A one-dimensional cluster A₂BC with contact forces

The real line holds two bosons A of mass 3, one particle B of mass 1 and one particle C of mass 5. H = Σpᵢ²/2mᵢ + Σgᵢⱼδ(xᵢ − xⱼ) over six pairs (ħ = 1), where g(AA) = −4, g(AB) = 1, g(AC) = −2 and g(BC) = −2. Is A₂BC stable, and where is the bottom E of its spectrum?

Decimal bounds are rounded outwards (lower ones down, upper ones up). Percentages come from the printed bounds.

A pair of reduced mass μ has the cusp exp(−κ|x|), with κ = −μg: κ(AA) = 4 × 3/2 = 6, κ(AB) = −1 × 3/4 = −3/4, κ(AC) = 2 × 15/8 = 15/4 and κ(BC) = 2 × 5/6 = 5/3. So A₂ is bound at −½ × 6 × 4 = −12, AC is bound at −½ × 15/4 × 2 = −15/4 and BC is bound at −½ × 5/3 × 2 = −5/3.

Hall–Post: the internal kinetic energy is the sum of the pairs' relative ones with weights (mᵢ + mⱼ)/12, and each weight divides that pair's energy. Dropping the AB repulsion leaves E ≥ −12/(1/2) − 2 × (15/4)/(2/3) − (5/3)/(1/2) = −463/12 ≥ −38.5834.

Barta: E is at least the least Hψ/ψ of any positive ψ. The product ψ of the six cusps cancels every δ, and decays in each gap at the rate a = Σκ of the pairs spanning it. With vᵢ = −∂ᵢ ln ψ/mᵢ, the six orderings up to reflection have
ordering | a | v | Hψ/ψ = −Σ½mv² | probability, rounded to sum to 1
AABC | 9, 6, 55/6 | −3, 1, −19/6, 11/6 | −27/2 − 3/2 − 361/72 − 605/72 = −341/12 | 0.0085
AACB | 9, 6, 1/6 | −3, 1, 7/6, 1/6 | −27/2 − 3/2 − 245/72 − 1/72 = −221/12 | 0.4643
ABAC | 9, 32/3, 55/6 | −3, −5/3, 1/2, 11/6 | −27/2 − 25/18 − 3/8 − 605/72 = −71/3 | 0.0048
ABCA | 9, 32/3, 9 | −3, −5/3, 1/3, 3 | −27/2 − 25/18 − 5/18 − 27/2 = −86/3 | 0.0048
ACAB | 9, 32/3, 1/6 | −3, −1/3, 7/2, 1/6 | −27/2 − 5/18 − 147/8 − 1/72 = −193/6 | 0.2612
BAAC | 1/6, 32/3, 55/6 | −1/6, −7/2, 1/2, 11/6 | −1/72 − 147/8 − 3/8 − 605/72 = −163/6 | 0.2564
The least value, in ACAB, proves E ≥ −193/6 ≥ −32.1667. The probabilities go as 1/Πa, and averaging with their unrounded values gives E ≤ −24.4108.

The v need not be a gradient. Squaring ∂ᵢ + mᵢvᵢ proves E ≥ −max Σ½mv² whenever the separation speeds of two neighbours, before and after their exchange, add up to at least −2g: 8 for AA, −2 for AB, 4 for AC and 4 for BC. The optimum rounds to this, with v reversed and negated in mirror images.
ordering | v | Σ½mv²
AABC | −2.71, 1.29, −3.44, 1.53 | 25.28135
AACB | −3.46, 0.54, 1.63, 0.66 | 25.25485
ABAC | −3.08, −1.99, 0.74, 1.81 | 25.2213
ABCA | −2.54, −1.91, 0.09, 3.02 | 25.2023
ACAB | −2.92, −0.03, 2.88, 0.25 | 25.2647
BAAC | −0.3, −3.39, 0.61, 1.72 | 25.2373
In BAAC, for instance, BA has −3.09 + 1.09 = −2 with ABAC, AA has 2 × 4 = 8 and AC has 1.11 + 2.89 = 4 with BACA. Hence E ≥ −25.28135.

For an upper bound, let the rate in a gap depend freely on the two groups that it separates: a = 9.6 for A–ABC, 0.01 for B–A₂C, 8.1 for C–A₂B, 8.1 for A₂–BC and 9.7 for AB–AC.
ordering | probability | v | Σ½mv² | contacts Σga
AABC | 0.0004 | −3.2, 0.5, 0, 1.62 | 22.30 | −38.4 + 8.1 − 16.2 = −46.5
AACB | 0.3536 | −3.2, 0.5, 1.618, 0.01 | 22.28 | −38.4 − 16.2 − 0.02 = −54.62
ABAC | 0.0004 | −3.2, −0.1, 8/15, 1.62 | 22.35 | 9.6 + 9.7 − 16.2 = 3.1
ABCA | 0.0003 | −3.2, −0.1, 0.02, 3.2 | 30.73 | 9.6 − 19.4 − 19.2 = −29
ACAB | 0.2953 | −3.2, −0.02, 3.23, 0.01 | 31.01 | −19.2 − 19.4 + 0.01 = −38.59
BAAC | 0.3500 | −0.01, −3.23, 8/15, 1.62 | 22.64 | 0.01 − 38.8 − 16.2 = −54.99
The unrounded entries give E ≤ −24.9979, and sums of 3, 8 and 24 such functions, with identical particles told apart and then symmetrized, give −25.0335, −25.0540 and −25.0589 (1.1 s).

Against E ≤ −25.0589, relative gaps are 54% for Hall–Post, 28% for Barta and 0.77% for the unrounded v, whose bound is −25.2522 (20 ms). Dropping the AB repulsion lowers that to −26.933.

The same bound on the fragments gives thresholds of at least −25.1457 for B + A₂C, −41/3 for A₂ + BC, at least −12.0001 for C + A₂B, at least −4.5926 for A + ABC and −15/4 for AB + AC. The upper bound is not below the value for B + A₂C, so stability is left open.